Zero-point isotope shift between ²⁰²Hg¹⁶O and ²⁰²Hg¹⁸O

The ³Π state of ²⁰²Hg¹⁶O, not rotating and with electron spin ignored, is modelled in cm⁻¹ on the whole line by

H = −6.0169 d²/dx² + V, V = 2807y² + 10y³ − 10y⁴ − 60y⁵, y = 1 − e⁻ˣ < 1.

Here x = 2.3(r − 2.238) for a bond length r in Å, and the reduced mass 14.821 u gives the kinetic coefficient K = 6.0169. V was fitted to B3LYP/def2-TZVPP energies from 2.04 to 2.65 Å (rms error 0.9 cm⁻¹ about its unrounded minimum) and made to keep a single well outside that range; the rounded numbers define H.

For ²⁰²Hg¹⁸O (reduced mass 16.526 u) V is the same and K = 5.3962. With E(K) the lowest eigenvalue, bound Δ = E(6.0169) − E(5.3962), and the rms spread of r in ²⁰²Hg¹⁶O. All claims are about this model, not about experiment.

Bounds, including derived ones and any figure marked "at least", are rounded outwards (lower ones down, upper ones up). Percentages of Δ come from the printed bounds, and ⟨V⟩ is the printed upper bound less the kinetic energy.

Sturm's theorem gives V ≥ 2747y², a Morse curve, so at each K used below

E(K) ≥ √(2747K) − K/4.

This is 127.05 for ²⁰²Hg¹⁶O and 120.40 for ²⁰²Hg¹⁸O. The state exp(−px − be⁻ˣ) has kinetic energy Kp/2. For ²⁰²Hg¹⁶O, p = 21.1 and b = 21.6 give 63.4782950 and ⟨V⟩ ≈ 64.9700010, so E ≤ 128.4482960, with energy variance 0.007025. For ²⁰²Hg¹⁸O, p = 22.3 and b = 22.8 give 60.1676300 and ⟨V⟩ ≈ 61.5506908, so E ≤ 121.7183208, with energy variance 0.006452. From V ≥ 2740y², the next levels are at least 371.6 and 352.6. Temple's inequality subtracts 0.007025/243.15 and 0.006452/230.88, leaving the lower bounds 128.4482670 and 121.7182928.

Subtracting gives 5.3 ≤ Δ ≤ 8.1 with the Morse bound. But H is linear in K, so E(K) is concave, and the slope Δ/0.6207 lies between those of chords reaching a distance h further out on either side, to fictitious masses. Errors in E are then multiplied by 0.6207/h, while curvature costs more as h grows. With h = 3, the Morse formula gives E(9.0169) ≥ 155.12 and E(2.3962) ≥ 80.53, so

(155.12 − 128.448296)/3 ≤ Δ/0.6207 ≤ (121.7183208 − 80.53)/3, or 5.5 ≤ Δ ≤ 8.6.

The table repeats this with three grades of bound on E, each also calculated at the fictitious masses. The last multiplies the trial state by a sextic in y (6 ms per mass), which gives [128.4482864, 128.4482866] and [121.7183089, 121.7183091] for the two real ones.

Δ from | Morse | Temple | Temple, 7 functions
subtraction | [5.3, 8.1] | [6.729946, 6.730004] | [6.7299773, 6.7299777]
h = 3 | [5.5, 8.6] | [5.8, 8.4] | [5.8, 8.4]
h = 0.8 | [5.1, 8.2] | [6.33, 7.21] | [6.33, 7.21]
h = 0.2 | [2.0, 11.1] | [6.49, 7.00] | [6.49, 6.99]
h = 0.05 | [−11, 24] | [6.53, 6.94] | [6.53, 6.94]
h = 0.01 | [−80, 89] | [6.53, 6.94] | [6.54, 6.93]

With the Morse bound, subtraction (42% of Δ) beats the best chords (46%, at h = 3). With Temple's, subtraction (0.00086% of Δ) beats the best chords (6.1%, at h = 0.05). With 7 functions, subtraction (5.9×10⁻⁶% of Δ) beats the best chords (5.8%, at h = 0.01). The table's best ends give 6.7299773 ≤ Δ ≤ 6.7299777 cm⁻¹. The harmonic rule √2807·(√6.0169 − √5.3962) = 6.885681 is too high by at least 0.15; less the Morse term 0.6207/4 it is 6.730506, too high by at least 0.00052.

The slope dE/dK is ⟨−d²/dx²⟩. Chords to K = 6.0169 ± 0.006, with 11 functions, put it between 10.546 and 10.5514, so Heisenberg's inequality gives Var x ≥ 1/(4·10.5514). In the other direction, the sum rule Σₙ(Eₙ − E₀)|x₀ₙ|² = 6.0169 gives Var x ≤ 6.0169/(E₁ − E₀). From V ≥ 2740y², E₂ ≥ 604, and Lehmann's method with 10 functions proves E₁ − E₀ ≥ 247.849. Dividing by the scale 2.3 Å⁻¹, the rms spread of r in ²⁰²Hg¹⁶O lies in [6.692, 6.775] pm. A grid solution has 6.733 pm, with 2.4% of the sum rule beyond n = 1 (both uncertified). The harmonic value 6.6152 pm is too low by at least 0.076 pm.

Gaps and ratios use the printed bounds unless stated. Intermediate decimals and uncertified values are each rounded from full precision.